Counting the bound states of the well r/(e^r − 1)

In the continuum in three dimensions, H = −∇² + V(r) (ħ = 1, mass ½), with V(r) = −25r/(e^r − 1). For E = 0, −3 and −7, limit the number N(ℓ) of levels below E with angular momentum ℓ, and the total Σ(2ℓ + 1)N(ℓ).

Limits and their constants are rounded outwards to the digits shown (lower ones down, upper ones up), before being turned into whole counts. The tables' limits and the percentages come from the printed numbers.

In t = ln r, N(ℓ) counts the levels of −d²/dt² − q below −λ², where λ = ℓ + ½ and q = r²(E − V). At E = 0, q = 25r³/(e^r − 1), which peaks at r ≈ 2.8. As q ≤ 35.54 ≤ 6.5², only ℓ ≤ 5 can count (Hardy). Each nodal interval needs its own share of ∫q₊^p dt, where q₊ = max(q, 0) (Bargmann for p = 1, otherwise Glaser–Martin–Grosse–Thirring):
∫q₊ dt ≈ 60.103, times 1/2, gives N ≤ 30.06/λ
∫q₊² dt ≈ 1468.9, times 3/16, gives N ≤ 275.5/λ³
∫q₊⁴ dt ≈ 1292600, times 945/8192, gives N ≤ 149200/λ⁷
∫√q₊ dt ≈ 15.003, times 2/π, gives N ≤ 9.56, as V is monotonic (Calogero–Cohn)
Solvable wells in t, with y ∝ r^b, give both limits. Morse's c + A(2y − y²) has ⌈(√A − √(λ² − c))/|b| − ½⌉ levels. Pöschl and Teller's c + Ay/(1 + y)² has ⌈(√(A + b²/4) − 2√(λ² − c))/b − ½⌉ levels. A negative count means none. Interval arithmetic proves:
(a) Aimed at ℓ = 4, y = √(r/2.8) allows q ≥ −115.25 + 150(2y − y²), so N ≥ ⌈23.994 − 2√(λ² + 115.25)⌉.
(b) Aimed at ℓ = 0, y = r/3.3 allows q ≥ −5.03 + 35(2y − y²), so N ≥ ⌈5.416 − √(λ² + 5.03)⌉.
(c) Aimed at ℓ = 4, y = (r/2.7)^(5/2) allows q ≤ 6.34 + 120y/(1 + y)², so N ≤ ⌈3.911 − 4√(λ² − 6.34)/5⌉ for λ² > 6.34.
(d) Aimed at ℓ = 0, y = (r/2.6)² allows q ≤ 0.04 + 148y/(1 + y)², so N ≤ ⌈5.604 − √(λ² − 0.04)⌉.
The table has the three integral limits that depend on λ, which are to be rounded down, and the lettered ones, which are to be rounded up. Then come the range that all the limits prove, Calogero and Cohn's included, and the true N from a validated node count.
ℓ | p=1 | p=2 | p=4 | (a) | (b) | (c) | (d) | proved | N
0 | 60.2 | 2210 | 19100000 | 2.49 | 3.11 | none | 5.15 | 4–6 | 5
1 | 20.1 | 81.7 | 8740 | 2.31 | 2.71 | none | 4.12 | 3–5 | 4
2 | 12.1 | 17.7 | 245 | 1.94 | 2.05 | none | 3.12 | 3–4 | 3
3 | 8.59 | 6.43 | 23.2 | 1.41 | 1.25 | 1.97 | 2.11 | 2 | 2
4 | 6.68 | 3.03 | 3.993 | 0.71 | 0.38 | 0.93 | 1.11 | 1 | 1
5 | 5.47 | 1.66 | 0.99 | −0.14 | −0.53 | −0.0008 | 0.11 | 0 | 0
The total, 55, is bracketed by 4 + 9 + 15 + 14 + 9 = 51 and 6 + 15 + 20 + 14 + 9 = 64. For ℓ ≤ 5, Bargmann alone allows 345, and all the integrals 150. Numerically, as λ rises from ½, N drops at λ ≈ 0.55, 1.88, 3.11, 4.29 and 5.42. These have Σλ ≈ 15.25 and Σλ³ ≈ 275.1, which are 51% and 99.9% of their Lieb–Thirring limits, 30.06 and 275.5.

At E = −3, q = 25r³/(e^r − 1) − 3r², which peaks at r ≈ 1.9 and vanishes at 3.37. As q ≤ 19.35 ≤ 4.5², only ℓ ≤ 3 can count. The integrals are about 25.559, 341.72, 89579 and 8.6608, so N ≤ 12.78/λ, 64.08/λ³, 10340/λ⁷ and 5.52.
(a) Aimed at ℓ = 2, y = r/1.9 allows q ≥ −12.54 + 31(2y − y²), so N ≥ ⌈5.067 − √(λ² + 12.54)⌉.
(b) Aimed at ℓ = 0, y = (r/2)^(3/2) allows q ≥ −0.5 + 19(2y − y²), so N ≥ ⌈2.405 − 2√(λ² + 0.5)/3⌉.
(c) Aimed at ℓ = 2, y = (r/1.7)³ allows q ≤ 2.51 + 76y/(1 + y)², so N ≤ ⌈2.449 − 2√(λ² − 2.51)/3⌉ for λ² > 2.51.
(d) Aimed at ℓ = 0, y = (r/1.5)^(5/2) allows q ≤ 0.17 + 96y/(1 + y)², so N ≤ ⌈3.451 − 4√(λ² − 0.17)/5⌉.
ℓ | p=1 | p=2 | p=4 | (a) | (b) | (c) | (d) | proved | N
0 | 25.6 | 513 | 1330000 | 1.49 | 1.82 | none | 3.23 | 2–4 | 3
1 | 8.52 | 18.99 | 606 | 1.22 | 1.29 | none | 2.30 | 2–3 | 2
2 | 5.12 | 4.11 | 16.95 | 0.73 | 0.67 | 1.16 | 1.48 | 1–2 | 1
3 | 3.66 | 1.50 | 1.61 | 0.08 | 0.02 | 0.37 | 0.68 | 1 | 1
The total, 21, is bracketed by 2 + 6 + 5 + 7 = 20 and 4 + 9 + 10 + 7 = 30.

At E = −7, q = 25r³/(e^r − 1) − 7r², which peaks at r ≈ 1.3 and vanishes at 2.17. As q ≤ 8.77 ≤ 3.5², only ℓ ≤ 2 can count. The integrals are about 10.795, 64.761, 3467.0 and 5.5101, so N ≤ 5.398/λ, 12.15/λ³, 400.0/λ⁷ and 3.51.
(a) Aimed at ℓ = 0, y = (r/1.3)^(3/2) allows q ≥ −0.46 + 8.3(2y − y²), so N ≥ ⌈1.420 − 2√(λ² + 0.46)/3⌉.
(b) Aimed at ℓ = 2, y = (r/1.3)³ allows q ≤ 1.83 + 28y/(1 + y)², so N ≤ ⌈4/3 − 2√(λ² − 1.83)/3⌉ for λ² > 1.83.
(c) Aimed at ℓ = 0, y = (r/1.1)^(5/2) allows q ≤ 0.1 + 39.6y/(1 + y)², so N ≤ ⌈2.067 − 4√(λ² − 0.1)/5⌉.
ℓ | p=1 | p=2 | p=4 | (a) | (b) | (c) | proved | N
0 | 10.8 | 97.2 | 51200 | 0.85 | none | 1.76 | 1–2 | 2
1 | 3.60 | 3.60 | 23.5 | 0.32 | 0.91 | 0.90 | 1 | 1
2 | 2.16 | 0.78 | 0.66 | −0.31 | −0.06 | 0.09 | 0 | 0
The total, 5, is bracketed by 1 + 3 = 4 and 2 + 3 = 5.